# A lower bound from local energies: 8 electrons in 6 orbitals of [H₃C···H···CN]⁻ with H1 1.09 Å from C2 and 2.35 Å from C6

The reacting complex [H₃C···H···CN]⁻, with H1 1.09 Å from C2 and 2.35 Å from C6, in a straight line. Bond lengths in Å: C6–N 1.14. We keep 8 electrons in 6 atom-centred combinations of RHF/cc-pVDZ orbitals, and freeze the other 16. They are 1 = sp(N), 2 = s(H1), 3 = sp(C2→H1), 4 = sp(C6), 5 = p(C6), 6 = p(N). Only the Coulomb integrals (pp|qq) and the larger exchange integrals (pq|pq) are kept, and the mean field of the others is included in h. Off-diagonal elements of h that are smaller than 30 millihartree are dropped.

H = Σ h_pq E_pq + ½ Σ (pq|rs) (E_pq E_rs − δ_qr E_ps), where E_pq = a†_p↑ a_q↑ + a†_p↓ a_q↓. It is defined by these rounded integrals, in units of 10 millihartree, with h_pq = h_qp and (pq|rs) = (qp|rs) = (rs|pq). Any others are zero.
h11 = −282, h22 = −187, h33 = −171, h44 = −259, h55 = −243, h66 = −268, h14 = 3, h23 = −40, h24 = −10, h34 = 5, h56 = −21
(11|11) = 75, (11|22) = 14, (11|33) = 11, (11|44) = 26, (11|55) = 32, (11|66) = 64, (22|22) = 82, (22|33) = 50, (22|44) = 29, (22|55) = 23, (22|66) = 16, (33|33) = 78, (33|44) = 19, (33|55) = 16, (33|66) = 12, (44|44) = 62, (44|55) = 54, (44|66) = 31, (55|55) = 62, (55|66) = 38, (66|66) = 73
(16|16) = 8, (45|45) = 8

Proved bounds are rounded outwards, and the gaps between them come from the printed numbers. Means, estimates and other approximate numbers below are rounded one at a time, so a list of them can miss its exact total in the last digit, and one that shows as zero may just be small. The bounds and gains that are used to compare choices come from unrounded coefficients, so a proof with rounded ones can differ from them. Choices that are combined are tuned again together, so their gains do not simply add.

The aim is to bound the lowest energy E with four up and four down electrons from below, using only a guess at the sizes of the ground state's amplitudes.

## A trial state

For an upper bound use a Gutzwiller state ψ. Start from the determinant with these molecular orbitals, given as unnormalized combinations of orbitals 1 to 6:
two electrons in each of (1, 0, 0, 0, 0, 0), (0, 3, 4, 0, 0, 0), (0, 2, −1, 20, 0, 0) and (0, 0, 0, 0, 4, 5)
Expand it in occupations of the original orbitals, and multiply each term by g_p for every doubly occupied p, with g = (1, 0.9, 0.8, 0.75, 0.7, 0.7).
Let z1 be the number of electrons in orbital 1 minus one, m1 its up electrons minus its down electrons, and so on. Summing exactly over the determinants of ψ gives, after rounding,
⟨z⟩ ≈ (1.00, −0.17, 0.20, 0.96, −0.15, 0.15)
⟨z²⟩ ≈ (1.00, 0.44, 0.45, 0.96, 0.35, 0.35)
The off-diagonal elements of h contribute −121.07 to its energy and the rest of H −1044.00, both rounded up, so E ≤ −1165.07.

## One square for each pair of determinants

Choose any positive number u_I for each determinant I. If H connects I and J by the element t, take the vector v = u_J |I⟩ ± u_I |J⟩, with the sign of t. The nonnegative operator |t| v v†/(u_I u_J) has that same element, and has |t| u_J/u_I and |t| u_I/u_J on its diagonal. Subtracting one of these for every such pair leaves a diagonal operator, with the values
e_I = H_II − Σ_J |H_IJ| u_J/u_I, summed over J ≠ I.
So E is at least the lowest of these local energies, which is Barta's inequality. The off-diagonal elements of H are the h_pq, for an electron that moves between p and q, and the exchange integrals (pq|pq), for two opposite spins that change places or a pair that moves. Measure the local energies from −1063, the lowest H_II, and write a determinant by what each orbital holds.

Taking every u = 1 gives Gershgorin's bound.

The lowest local energies are those of these determinants, and of any with the same sum:
|2↑↓2↑↓⟩: 0 − 2·40 − 2·21 − 10 − 5 = −137
|2022↑↓⟩: 7 − 2·40 − 2·21 − 2·10 = −135
|2↑↓202⟩: 17 − 2·40 − 2·21 − 10 − 8 − 5 = −128
So E ≥ −1063 − 137 = −1200. The mean local energy, weighted by u², is about 8.05.
That mean is the energy of u itself when the signs are ignored, so no choice of u can give a bound above it.

## Improving the guess

Raising u for a determinant raises its own local energy and lowers its neighbours'. So u should grow where the local energy is lowest. Take u to be a product of factors g^f, like a Jastrow factor, where each f is a simple function of the occupations. These are the families to try:
- each orbital's charge: z1, z2, z3, z4, z5, z6
- Gutzwiller factors: z1², z2², z3², z4², z5², z6²
- spins across the strong hops: m2 m3, m5 m6
- charges across the strong hops: z2 z3, z5 z6
- both ends of a strong hop charged: z2² z3², z5² z6²
- other pairs of charges: z1 z4, z1 z5, z1 z6, z2 z4, z4 z5, z4 z6
- other coupled spins: m1 m4, m1 m6, m2 m4, m3 m4, m4 m5
A family is promising if it accounts for much of the variation in the local energy. So each round shows the share of its variance, weighted by u², that a least-squares fit gains from the family. But the bound depends only on the lowest local energies, so a family helps only if it tells those determinants from their neighbours. The last column is the lowest local energy with that family added, when all the g are tuned to make it highest (computed, not proved). We take the best by that column, for up to four rounds. After each choice we tune the g with a preference for values near 1, round them, and then adjust them in steps of 0.01 to raise the bound. That preference, as well as the rounding, can leave the bound below the value in the table.

## Round 1

| family | share of the variance | lowest local energy |
| --- | --- | --- |
| each orbital's charge | 55% | −125.1 |
| Gutzwiller factors | 27% | −120.8 |
| spins across the strong hops | 12% | −131.7 |
| charges across the strong hops | 50% | −132.6 |
| both ends of a strong hop charged | 17% | −131.9 |
| other pairs of charges | 30% | −126.9 |
| other coupled spins | 1% | −129.0 |

Take Gutzwiller factors. Tuning, rounding and adjusting the g gives
u = 2.48^(z1²) · 0.81^(z2²) · 1.21^(z3²) · 2.95^(z4²) · 1.04^(z5²) · 0.86^(z6²)

The lowest local energies are those of these determinants, and of any with the same sum, where the ratios are shown rounded:
|2↑↓202⟩: 17 − 80·0.98010 − 42·1.11807 − 8·1.00000 − 10·0.27458 − 5·0.41017 ≈ −121.16
|2↑↓↓2↑⟩: 26 − 80·0.9801 − 20·2.3895 − 21·0.8269 − 3·1.1895 ≈ −121.13
|2↑↓↓↑2⟩: 42 − 80·0.980 − 20·2.390 − 21·1.209 − 8·1.000 − 3·1.190 ≈ −121.16
So E ≥ −1063 − 121.17 = −1184.17. The mean local energy, weighted by u², is about 12.80.

## Round 2

| family | share of the variance | lowest local energy |
| --- | --- | --- |
| each orbital's charge | 43% | −104.6 |
| spins across the strong hops | 4% | −119.7 |
| charges across the strong hops | 47% | −114.7 |
| both ends of a strong hop charged | 1% | −119.1 |
| other pairs of charges | 31% | −104.0 |
| other coupled spins | 0% | −119.2 |

Take other pairs of charges. Tuning, rounding and adjusting the g gives
u = 2.17^(z1²) · 0.85^(z2²) · 1.51^(z4²) · 0.95^(z5²) · 0.78^(z6²) · 2.69^(z1 z4) · 0.93^(z1 z5) · 0.9^(z1 z6) · 0.8^(z2 z4) · 0.65^(z4 z5) · 0.8^(z4 z6)

The lowest local energies are those of these determinants, and of any with the same sum, where the ratios are shown rounded:
|2↑↓2↑↓⟩: 0 − 40·1.0625 − 40·0.6800 − 21·0.8826 − 21·0.6221 − 10·0.2093 − 5·0.2462 ≈ −104.62
|2022↑↓⟩: 7 − 80·0.941 − 21·0.883 − 21·0.622 − 20·0.232 ≈ −104.53
|2↑↓202⟩: 17 − 42·1.1330 − 40·1.0625 − 40·0.6800 − 10·0.1700 − 8·0.1868 − 5·0.2000 ≈ −104.48
So E ≥ −1063 − 104.63 = −1167.63. The mean local energy, weighted by u², is about −10.96.

## Round 3

| family | share of the variance | lowest local energy |
| --- | --- | --- |
| each orbital's charge | 16% | −103.5 |
| spins across the strong hops | 7% | −103.8 |
| charges across the strong hops | 31% | −103.6 |
| both ends of a strong hop charged | 1% | −103.8 |
| other coupled spins | 0% | −103.8 |

Take each orbital's charge. Tuning, rounding and adjusting the g gives
u = 1.4^(z1²) · 0.91^(z2²) · 0.93^(z3²) · 1.27^(z4²) · 0.92^(z5²) · 0.8^(z6²) · 1.91^(z1 z4) · 0.99^(z1 z5) · 1.02^(z1 z6) · 0.93^(z2 z4) · 0.73^(z4 z5) · 0.83^(z4 z6) · 1.47^(z1) · 0.71^(z2) · 0.83^(z3) · 1.45^(z4) · 0.88^(z5) · 0.9^(z6)

The lowest local energies are those of these determinants, and of any with the same sum, where the ratios are shown rounded:
|2↑↓2↑↓⟩: 0 − 40·1.0638 − 40·0.6733 − 21·0.8818 − 21·0.6143 − 10·0.1837 − 5·0.2195 ≈ −103.84
|2022↑↓⟩: 7 − 80·0.94002 − 21·0.88178 − 21·0.61432 − 20·0.20630 ≈ −103.75
|2↑↓202⟩: 17 − 42·1.13408 − 40·1.06380 − 40·0.67327 − 10·0.16156 − 8·0.14364 − 5·0.19302 ≈ −103.84
So E ≥ −1063 − 103.85 = −1166.85. The mean local energy, weighted by u², is about −45.53.

## Round 4

| family | share of the variance | lowest local energy |
| --- | --- | --- |
| spins across the strong hops | 29% | −103.4 |
| charges across the strong hops | 64% | −103.3 |
| both ends of a strong hop charged | 17% | −103.4 |
| other coupled spins | 0% | −103.4 |

None of these beats the previous table's best by more than 2 millihartree, so stop.

## Where the slack is

The bound is about 1.78 below the upper bound. In ψ the squares account for 0.68 of that, and local energies above the lowest for 1.09. Rounding accounts for the remaining 0.01. A perfect u would give about −1165.32 (computed, not proved), which is the lowest energy if every off-diagonal element of H is made negative. That is E itself, to these digits, so the fermions' signs cost nothing here.

## Result

So −1166.85 ≤ E ≤ −1165.07 is proved for this Hamiltonian. The window is 1.78 wide (about 18 millihartree). Diagonalizing in floating point gives E ≈ −1165.32, which isn't part of the proof.

# The same method for 8 electrons in 6 orbitals of [H₃C···H···CN]⁻ with H1 1.31 Å from C2 and 1.29 Å from C6

The reacting complex [H₃C···H···CN]⁻, with H1 1.31 Å from C2 and 1.29 Å from C6, in a straight line. Bond lengths in Å: C6–N 1.14. We keep 8 electrons in 6 atom-centred combinations of RHF/cc-pVDZ orbitals, and freeze the other 16. They are 1 = sp(N), 2 = s(H1), 3 = sp(C2→H1), 4 = sp(C6→H1), 5 = p(C6), 6 = p(N). Only the Coulomb integrals (pp|qq) and the larger exchange integrals (pq|pq) are kept, and the mean field of the others is included in h. Off-diagonal elements of h that are smaller than 30 millihartree are dropped.

H = Σ h_pq E_pq + ½ Σ (pq|rs) (E_pq E_rs − δ_qr E_ps), where E_pq = a†_p↑ a_q↑ + a†_p↓ a_q↓. It is defined by these rounded integrals, in units of 10 millihartree, with h_pq = h_qp and (pq|rs) = (qp|rs) = (rs|pq). Any others are zero.
h11 = −292, h22 = −237, h33 = −194, h44 = −291, h55 = −266, h66 = −280, h12 = −3, h14 = 5, h23 = −35, h24 = −36, h34 = 7, h56 = −21
(11|11) = 75, (11|22) = 19, (11|33) = 14, (11|44) = 28, (11|55) = 32, (11|66) = 65, (22|22) = 89, (22|33) = 46, (22|44) = 48, (22|55) = 36, (22|66) = 21, (33|33) = 69, (33|44) = 27, (33|55) = 22, (33|66) = 15, (44|44) = 74, (44|55) = 60, (44|66) = 33, (55|55) = 62, (55|66) = 38, (66|66) = 74
(16|16) = 8, (45|45) = 9

The aim is to bound the lowest energy E with four up and four down electrons from below, using only a guess at the sizes of the ground state's amplitudes.

## A trial state

For an upper bound use a Gutzwiller state ψ. Start from the determinant with these molecular orbitals, given as unnormalized combinations of orbitals 1 to 6:
two electrons in each of (50, 2, −1, −1, 0, 0), (0, 12, 25, −2, 0, 0), (0, 10, −3, 25, 0, 0) and (0, 0, 0, 0, 21, 25)
Expand it in occupations of the original orbitals, and multiply each term by g_p for every doubly occupied p, with g = (1, 0.9, 0.75, 0.8, 0.7, 0.7).
Summing exactly over the determinants of ψ gives, after rounding,
⟨z⟩ ≈ (1.00, −0.19, 0.54, 0.66, −0.11, 0.11)
⟨z²⟩ ≈ (1.00, 0.47, 0.60, 0.70, 0.34, 0.34)
The off-diagonal elements of h contribute −142.62 to its energy and the rest of H −1107.81, both rounded up, so E ≤ −1250.43.

## One square for each pair of determinants

The off-diagonal elements of H are the h_pq, for an electron that moves between p and q, and the exchange integrals (pq|pq), for two opposite spins that change places or a pair that moves. Measure the local energies from −1131, the lowest H_II, and write a determinant by what each orbital holds.

Taking every u = 1 gives Gershgorin's bound.

The lowest local energies are those of these determinants, and of any with the same sum:
|2022↑↓⟩: 0 − 2·36 − 2·35 − 2·21 − 2·3 = −190
|202202⟩: 21 − 2·36 − 2·35 − 2·21 − 9 − 2·3 = −178
|202220⟩: 39 − 2·36 − 2·35 − 2·21 − 8 − 2·3 = −159
So E ≥ −1131 − 190 = −1321. The mean local energy, weighted by u², is about −33.48.

## Improving the guess

Take u to be a product of factors g^f, like a Jastrow factor, where each f is a simple function of the occupations. These are the families to try:
- each orbital's charge: z1, z2, z3, z4, z5, z6
- Gutzwiller factors: z1², z2², z3², z4², z5², z6²
- spins across the strong hops: m2 m3, m2 m4, m5 m6
- charges across the strong hops: z2 z3, z2 z4, z5 z6
- both ends of a strong hop charged: z2² z3², z2² z4², z5² z6²
- other pairs of charges: z1 z4, z1 z5, z1 z6, z2 z5, z4 z5, z4 z6
- other coupled spins: m1 m2, m1 m4, m1 m6, m3 m4, m4 m5
The last column is the lowest local energy with that family added, when all the g are tuned to make it highest (computed, not proved).

## Round 1

| family | share of the variance | lowest local energy |
| --- | --- | --- |
| each orbital's charge | 61% | −151.9 |
| Gutzwiller factors | 24% | −164.0 |
| spins across the strong hops | 15% | −175.8 |
| charges across the strong hops | 51% | −166.0 |
| both ends of a strong hop charged | 15% | −165.8 |
| other pairs of charges | 28% | −162.6 |
| other coupled spins | 1% | −187.1 |

Take each orbital's charge. Tuning, rounding and adjusting the g gives
u = 3.17^(z1) · 0.6^(z2) · 0.78^(z3) · 0.8^(z4) · 0.99^(z5) · 0.84^(z6)

The lowest local energies are those of these determinants, and of any with the same sum, where the ratios are shown rounded:
|2022↑↓⟩: 0 − 72·0.7500 − 70·0.7692 − 21·1.1786 − 21·0.8485 − 6·0.1893 ≈ −151.55
|2↑↓↓2↑⟩: 15 − 36·1.33333 − 35·1.30000 − 36·0.75000 − 35·0.76923 − 21·0.84848 − 5·0.25237 − 3·0.18927 ≈ −152.07
|2↑↓↓↑2⟩: 31 − 36·1.3333 − 35·1.3000 − 36·0.7500 − 35·0.7692 − 21·1.1786 − 9·1.0000 − 5·0.2524 − 3·0.1893 ≈ −152.00
So E ≥ −1131 − 152.08 = −1283.08. The mean local energy, weighted by u², is about −71.86.

## Round 2

| family | share of the variance | lowest local energy |
| --- | --- | --- |
| Gutzwiller factors | 21% | −140.3 |
| spins across the strong hops | 29% | −138.9 |
| charges across the strong hops | 30% | −149.3 |
| both ends of a strong hop charged | 9% | −149.2 |
| other pairs of charges | 17% | −146.9 |
| other coupled spins | 3% | −139.9 |

Take spins across the strong hops. Tuning, rounding and adjusting the g gives
u = 3.25^(z1) · 0.58^(z2) · 0.92^(z3) · 0.83^(z4) · 0.83^(z5) · 0.9^(z6) · 0.82^(m2 m3) · 1.02^(m2 m4) · 0.83^(m5 m6)

The lowest local energies are those of these determinants, and of any with the same sum, where the ratios are shown rounded:
|2022↑↓⟩: 0 − 70·0.7688 − 72·0.6851 − 21·0.9000 − 21·0.7654 − 6·0.1785 ≈ −139.19
|22↑02↓⟩: 60 − 36·1.71095 − 35·1.58621 − 36·1.15044 − 21·1.08434 − 9·1.00000 − 7·0.90217 − 10·0.25538 ≈ −139.17
|220022⟩: 109 − 70·1.9344 − 72·1.4030 − 9·1.0000 − 10·0.2554 ≈ −138.98
So E ≥ −1131 − 139.19 = −1270.19. The mean local energy, weighted by u², is about −81.78.

## Round 3

| family | share of the variance | lowest local energy |
| --- | --- | --- |
| Gutzwiller factors | 5% | −129.9 |
| charges across the strong hops | 49% | −128.1 |
| both ends of a strong hop charged | 2% | −131.7 |
| other pairs of charges | 16% | −131.0 |
| other coupled spins | 0% | −133.9 |

Take charges across the strong hops. Tuning, rounding and adjusting the g gives
u = 2.28^(z1) · 0.82^(z2) · 0.91^(z3) · 0.97^(z4) · 0.7^(z5) · 0.87^(z6) · 0.7^(m2 m3) · 0.67^(m2 m4) · 0.53^(m5 m6) · 0.76^(z2 z3) · 0.69^(z2 z4) · 0.7^(z5 z6)

The lowest local energies are those of these determinants, and of any with the same sum, where the ratios are shown rounded:
|2022↑↓⟩: 0 − 72·0.66165 − 70·0.67505 − 21·0.94102 − 21·0.60920 − 6·0.18860 ≈ −128.58
|2↑↓202⟩: 19 − 35·1.4814 − 42·1.0627 − 36·0.5918 − 35·0.5727 − 7·0.9802 − 9·0.2552 − 3·0.1737 ≈ −128.51
|2↑2↓20⟩: 48 − 42·1.64151 − 36·1.51137 − 36·0.62385 − 35·0.60374 − 7·1.02025 − 5·0.28504 − 8·0.07135 − 3·0.18313 ≈ −128.63
So E ≥ −1131 − 128.63 = −1259.63. The mean local energy, weighted by u², is about −104.52.

## Round 4

| family | share of the variance | lowest local energy |
| --- | --- | --- |
| Gutzwiller factors | 16% | −124.6 |
| both ends of a strong hop charged | 11% | −125.5 |
| other pairs of charges | 10% | −124.7 |
| other coupled spins | 12% | −124.3 |

Take other coupled spins. Tuning, rounding and adjusting the g gives
u = 1.88^(z1) · 0.78^(z2) · 1.02^(z3) · 0.92^(z4) · 0.78^(z5) · 0.93^(z6) · 0.53^(m2 m3) · 0.65^(m2 m4) · 0.46^(m5 m6) · 0.62^(z2 z3) · 0.75^(z2 z4) · 0.59^(z5 z6) · 1.31^(m1 m2) · 1.29^(m1 m4) · 1.06^(m1 m6) · 0.81^(m3 m4) · 1.03^(m4 m5)

The lowest local energies are those of these determinants, and of any with the same sum, where the ratios are shown rounded:
|2022↑↓⟩: 0 − 70·0.6709 − 36·0.6247 − 36·0.5889 − 21·0.9296 − 21·0.6539 − 3·0.1561 − 3·0.1389 ≈ −124.79
|22↑↓↓↑⟩: 40 − 36·1.7501 − 35·1.6296 − 21·0.9025 − 21·0.6349 − 7·0.8580 − 7·0.7208 − 5·0.2723 ≈ −124.74
|220202⟩: 83 − 70·2.0397 − 42·1.0757 − 14·1.1315 − 9·0.4448 ≈ −124.80
So E ≥ −1131 − 124.81 = −1255.81. The mean local energy, weighted by u², is about −109.95.

## Where the slack is

The bound is about 5.38 below the upper bound. In ψ the squares account for 1.21 of that, and local energies above the lowest for 4.16. Rounding accounts for the remaining 0.01. A perfect u would give about −1250.89 (computed, not proved), which is the lowest energy if every off-diagonal element of H is made negative. The rest of the way to E is the price of ignoring the signs, which can't all be favourable around every loop of moves.

## Result

So −1255.81 ≤ E ≤ −1250.43 is proved for this Hamiltonian. The window is 5.38 wide (about 54 millihartree). Diagonalizing in floating point gives E ≈ −1250.87, which isn't part of the proof.

# The same method for 8 electrons in 6 orbitals of [H₃C···H···CN]⁻ with H1 2.37 Å from C2 and 1.07 Å from C6

The reacting complex [H₃C···H···CN]⁻, with H1 2.37 Å from C2 and 1.07 Å from C6, in a straight line. Bond lengths in Å: C6–N 1.14. We keep 8 electrons in 6 atom-centred combinations of RHF/cc-pVDZ orbitals, and freeze the other 16. They are 1 = sp(N), 2 = sp(C2), 3 = s(H1), 4 = sp(C6→H1), 5 = p(C6), 6 = p(N). Only the Coulomb integrals (pp|qq) and the larger exchange integrals (pq|pq) are kept, and the mean field of the others is included in h. Off-diagonal elements of h that are smaller than 30 millihartree are dropped.

H = Σ h_pq E_pq + ½ Σ (pq|rs) (E_pq E_rs − δ_qr E_ps), where E_pq = a†_p↑ a_q↑ + a†_p↓ a_q↓. It is defined by these rounded integrals, in units of 10 millihartree, with h_pq = h_qp and (pq|rs) = (qp|rs) = (rs|pq). Any others are zero.
h11 = −295, h22 = −157, h33 = −223, h44 = −290, h55 = −264, h66 = −281, h13 = −3, h14 = 6, h23 = −13, h24 = 7, h34 = −44, h56 = −20
(11|11) = 76, (11|22) = 12, (11|33) = 20, (11|44) = 29, (11|55) = 32, (11|66) = 66, (22|22) = 55, (22|33) = 29, (22|44) = 20, (22|55) = 18, (22|66) = 13, (33|33) = 82, (33|44) = 52, (33|55) = 38, (33|66) = 22, (44|44) = 83, (44|55) = 62, (44|66) = 33, (55|55) = 63, (55|66) = 38, (66|66) = 75
(16|16) = 9, (45|45) = 8

The aim is to bound the lowest energy E with four up and four down electrons from below, using only a guess at the sizes of the ground state's amplitudes.

## A trial state

For an upper bound use a Gutzwiller state ψ. Start from the determinant with these molecular orbitals, given as unnormalized combinations of orbitals 1 to 6:
two electrons in each of (20, 0, 1, −1, 0, 0), (0, 20, 3, −2, 0, 0), (0, 0, 13, 20, 0, 0) and (0, 0, 0, 0, 9, 10)
Expand it in occupations of the original orbitals, and multiply each term by g_p for every doubly occupied p, with g = (0.95, 0.7, 0.9, 0.8, 0.7, 0.7).
Summing exactly over the determinants of ψ gives, after rounding,
⟨z⟩ ≈ (0.99, 0.90, −0.23, 0.34, −0.07, 0.07)
⟨z²⟩ ≈ (0.99, 0.90, 0.47, 0.50, 0.33, 0.33)
The off-diagonal elements of h contribute −130.163 to its energy and the rest of H −1080.818, both rounded up, so E ≤ −1210.98.

## One square for each pair of determinants

The off-diagonal elements of H are the h_pq, for an electron that moves between p and q, and the exchange integrals (pq|pq), for two opposite spins that change places or a pair that moves. Measure the local energies from −1102, the lowest H_II, and write a determinant by what each orbital holds.

Taking every u = 1 gives Gershgorin's bound.

The lowest local energies are those of these determinants, and of any with the same sum:
|2202↑↓⟩: 0 − 2·44 − 2·20 − 2·13 − 2·3 = −160
|22↑↓↓↑⟩: 1 − 2·44 − 2·20 − 13 − 7 − 6 − 3 = −156
|22↑↓↑↓⟩: 9 − 2·44 − 2·20 − 13 − 8 − 7 − 6 − 3 = −156
So E ≥ −1102 − 160 = −1262. The mean local energy, weighted by u², is about −18.66.

## Improving the guess

Take u to be a product of factors g^f, like a Jastrow factor, where each f is a simple function of the occupations. These are the families to try:
- each orbital's charge: z1, z2, z3, z4, z5, z6
- Gutzwiller factors: z1², z2², z3², z4², z5², z6²
- spins across the strong hops: m3 m4, m5 m6
- charges across the strong hops: z3 z4, z5 z6
- both ends of a strong hop charged: z3² z4², z5² z6²
- other pairs of charges: z1 z4, z1 z5, z1 z6, z3 z5, z4 z5, z4 z6
- other coupled spins: m1 m3, m1 m4, m1 m6, m2 m3, m2 m4, m4 m5
The last column is the lowest local energy with that family added, when all the g are tuned to make it highest (computed, not proved).

## Round 1

| family | share of the variance | lowest local energy |
| --- | --- | --- |
| each orbital's charge | 65% | −135.7 |
| Gutzwiller factors | 24% | −137.8 |
| spins across the strong hops | 12% | −153.2 |
| charges across the strong hops | 39% | −153.3 |
| both ends of a strong hop charged | 12% | −152.6 |
| other pairs of charges | 26% | −156.4 |
| other coupled spins | 2% | −146.3 |

Take each orbital's charge. Tuning, rounding and adjusting the g gives
u = 2.73^(z1) · 1.7^(z2) · 0.57^(z3) · 0.59^(z4) · 0.8^(z5) · 0.82^(z6)

The lowest local energies are those of these determinants, and of any with the same sum, where the ratios are shown rounded:
|22↑↓↓↑⟩: 1 − 44·1.0351 − 44·0.9661 − 20·1.0250 − 20·0.9756 − 13·0.3353 − 7·0.3471 − 6·0.2161 − 3·0.2088 ≈ −135.78
|22↑↓↑↓⟩: 9 − 44·1.0351 − 44·0.9661 − 20·1.0250 − 20·0.9756 − 8·1.0000 − 13·0.3353 − 7·0.3471 − 6·0.2161 − 3·0.2088 ≈ −135.78
|2↑↓↑2↓⟩: 18 − 44·1.0351 − 44·0.9661 − 13·2.9825 − 20·1.0250 − 13·0.3353 − 6·0.2161 − 3·0.2088 ≈ −135.61
So E ≥ −1102 − 135.78 = −1237.78. The mean local energy, weighted by u², is about −58.22.

## Round 2

| family | share of the variance | lowest local energy |
| --- | --- | --- |
| Gutzwiller factors | 16% | −121.8 |
| spins across the strong hops | 32% | −124.3 |
| charges across the strong hops | 27% | −127.2 |
| both ends of a strong hop charged | 3% | −125.7 |
| other pairs of charges | 31% | −134.1 |
| other coupled spins | 4% | −134.4 |

Take Gutzwiller factors. Tuning, rounding and adjusting the g gives
u = 2.46^(z1) · 1.89^(z2) · 0.59^(z3) · 0.71^(z4) · 0.65^(z5) · 0.81^(z6) · 1.42^(z1²) · 0.74^(z2²) · 1.02^(z3²) · 0.9^(z4²) · 1.1^(z5²) · 0.68^(z6²)

The lowest local energies are those of these determinants, and of any with the same sum, where the ratios are shown rounded:
|22↑↓↓↑⟩: 1 − 44·1.10471 − 44·0.76285 − 20·0.93212 − 20·0.60025 − 13·0.43029 − 7·0.45689 − 6·0.18293 − 3·0.17228 ≈ −122.23
|22↑↓↑↓⟩: 9 − 44·1.10471 − 44·0.76285 − 20·0.93212 − 20·0.60025 − 8·1.00000 − 13·0.43029 − 7·0.45689 − 6·0.18293 − 3·0.17228 ≈ −122.23
|2↑↓↑↓2⟩: 30 − 44·1.10471 − 44·0.76285 − 13·2.41792 − 20·1.29811 − 8·1.00000 − 13·0.23563 − 6·0.18293 − 3·0.17228 ≈ −122.25
So E ≥ −1102 − 122.25 = −1224.25. The mean local energy, weighted by u², is about −67.32.

## Round 3

| family | share of the variance | lowest local energy |
| --- | --- | --- |
| spins across the strong hops | 37% | −119.4 |
| charges across the strong hops | 48% | −117.6 |
| both ends of a strong hop charged | 12% | −118.9 |
| other pairs of charges | 38% | −115.2 |
| other coupled spins | 8% | −119.6 |

Take other pairs of charges. Tuning, rounding and adjusting the g gives
u = 2.91^(z1) · 1.67^(z2) · 0.48^(z3) · 0.76^(z4) · 0.65^(z5) · 0.88^(z6) · 1.6^(z1²) · 0.84^(z2²) · 0.93^(z3²) · 0.93^(z4²) · 0.92^(z5²) · 0.79^(z6²) · 0.86^(z1 z4) · 0.78^(z1 z5) · 0.61^(z1 z6) · 1.01^(z3 z5) · 0.7^(z4 z5) · 0.76^(z4 z6)

The lowest local energies are those of these determinants, and of any with the same sum, where the ratios are shown rounded:
|22↑↓↓↑⟩: 1 − 44·1.177706 − 44·0.635177 − 20·0.769519 − 20·0.686452 − 13·0.318221 − 7·0.433311 − 6·0.151804 − 3·0.095876 ≈ −116.25
|22↑↓↑↓⟩: 9 − 44·1.177706 − 44·0.635177 − 20·0.769519 − 20·0.686452 − 8·1.000000 − 13·0.318221 − 7·0.433311 − 6·0.151804 − 3·0.095876 ≈ −116.25
|↑↑2↓↓2⟩: 67 − 44·1.2033 − 13·3.1425 − 6·5.3174 − 3·6.3624 − 20·0.8688 − 7·2.2587 − 6·0.5630 − 7·0.2702 ≈ −116.25
So E ≥ −1102 − 116.26 = −1218.26. The mean local energy, weighted by u², is about −54.61.

## Round 4

| family | share of the variance | lowest local energy |
| --- | --- | --- |
| spins across the strong hops | 16% | −114.3 |
| charges across the strong hops | 6% | −111.7 |
| both ends of a strong hop charged | 1% | −114.3 |
| other coupled spins | 4% | −114.5 |

Take charges across the strong hops. Tuning, rounding and adjusting the g gives
u = 2.31^(z1) · 1.25^(z2) · 0.5^(z3) · 0.85^(z4) · 0.79^(z5) · 1.03^(z6) · 1.61^(z1²) · 1.11^(z2²) · 0.76^(z3²) · 0.71^(z4²) · 0.6^(z5²) · 0.51^(z6²) · 0.82^(z1 z4) · 0.64^(z1 z5) · 0.54^(z1 z6) · 0.91^(z3 z5) · 0.65^(z4 z5) · 0.76^(z4 z6) · 0.64^(z3 z4) · 0.44^(z5 z6)

The lowest local energies are those of these determinants, and of any with the same sum, where the ratios are shown rounded:
|22↑↓↓↑⟩: 1 − 44·1.18 − 44·0.60 − 20·0.77 − 20·0.63 − 13·0.27 − 7·0.36 − 6·0.16 − 3·0.10 ≈ −112.61
|22↑↓↑↓⟩: 9 − 44·1.18 − 44·0.60 − 20·0.77 − 20·0.63 − 8·1.00 − 13·0.27 − 7·0.36 − 6·0.16 − 3·0.10 ≈ −112.61
|222002⟩: 108 − 88·1.75919 − 40·1.39075 − 14·0.52945 − 12·0.23410 ≈ −112.66
So E ≥ −1102 − 112.67 = −1214.67. The mean local energy, weighted by u², is about −80.62.

## Where the slack is

The bound is about 3.69 below the upper bound. In ψ the squares account for 1.93 of that, and local energies above the lowest for 1.76. A perfect u would give about −1211.46 (computed, not proved), which is the lowest energy if every off-diagonal element of H is made negative. The rest of the way to E is the price of ignoring the signs, which can't all be favourable around every loop of moves.

## Result

So −1214.67 ≤ E ≤ −1210.98 is proved for this Hamiltonian. The window is 3.69 wide (about 37 millihartree). Diagonalizing in floating point gives E ≈ −1211.45, which isn't part of the proof.